Proving the ground-state spin of a seven-site cluster with 14 bonds as the repulsion varies

The seven sites have one orbital each, and the 14 bonds are 1–2–…–7, 1–6, 1–7, 2–5, 3–6, 3–7, 4–6, 4–7 and 5–7. The Hamiltonian is H = −t Σ hᵢⱼ + U Σ nᵢ↑nᵢ↓ + V Σ (nᵢ − 1)(nⱼ − 1), where hᵢⱼ = Σσ (c†ᵢσ cⱼσ + h.c.) hops along a bond. Here t = 1 and V = 1 on the bonds, so energies are in units of t.

E(S) is the finite model's lowest energy with five electrons and total spin S. Which spin is lowest at each point of 1.5 ≤ U ≤ 4?

Lower bounds are rounded down, intervals where the spin is proved are rounded inwards, and those that contain a crossing outwards. Percentages come from the printed intervals.

The one-electron levels are −4.147, −0.732, −0.181, 0, 1, 1.329 and 2.732, so five free electrons leave an open shell, with one in the orbital at −0.181. Values on a grid prove nothing in between, but each E is a minimum of functions linear in U, and so is concave. It therefore lies above the chord through any two lower bounds, between their points, and below the straight line ⟨H(U)⟩ of any one trial state, whose slope is that state's number of doubly occupied sites. The lower bounds below come from verified Cholesky factorizations (the numbers of multiplets are 490 for S = 1/2 and 224 for S = 3/2; 0.3 s in all), and the lines from the lowest state at each point, rounded upwards.

U | E(1/2) ≥ | line above E(1/2) | E(3/2) ≥ | line above E(3/2) | other spins ≥
1.5 | −8.6621 | −10.2658 + 1.0693U | −8.2608 | −8.9697 + 0.4727U | −3.5612
2.8 | −7.7097 | −9.189 + 0.5284U | −7.7035 | −8.7844 + 0.3861U | −3.5612
3 | −7.6081 | −9.0767 + 0.4896U | −7.6275 | −8.7481 + 0.3736U | −3.5612
4 | −7.1876 | −8.6501 + 0.3657U | −7.2836 | −8.5456 + 0.3156U | −3.5612

The lines above E(1/2) from U = 1.5 and 2.8 meet at U ≈ 1.99076, at a height of −8.1371. The nearest rival chord, under E(3/2), is at −8.0504 there and clears both ends too, so S = 1/2 on that whole interval. Between U = 2.8 and 3, the chord under E(3/2) minus the line −9.189 + 0.5284U above E(1/2) goes from 0.00598 to −0.0237, which gives S = 1/2 from 2.8 up to 2.840. Between U = 3 and 2.8, the chord under E(1/2) minus the line −8.7481 + 0.3736U above E(3/2) goes from 0.0192 to −0.00768, which gives S = 3/2 from 3 down to 2.858. The points were chosen one at a time, each near the middle of a long stretch that was still open. Using every interval's chords and the lines from its two ends, they decide this much:

point added | proved | share of the range left open
1.5 and 4 | S = 1/2 on (1.5, 2.09); S = 3/2 on (3.66, 4) | 63%
3 | S = 1/2 on (1.5, 2.7); S = 3/2 on (2.95, 4) | 10%
2.8 | S = 1/2 on (1.5, 2.84); S = 3/2 on (2.853, 4) | 0.52%

The doublet and the quartet cross somewhere in 2.840 ≤ U ≤ 2.853. At U = 2.8 their lines' slopes are 0.5284 and 0.3861, so raising U favours the quartet.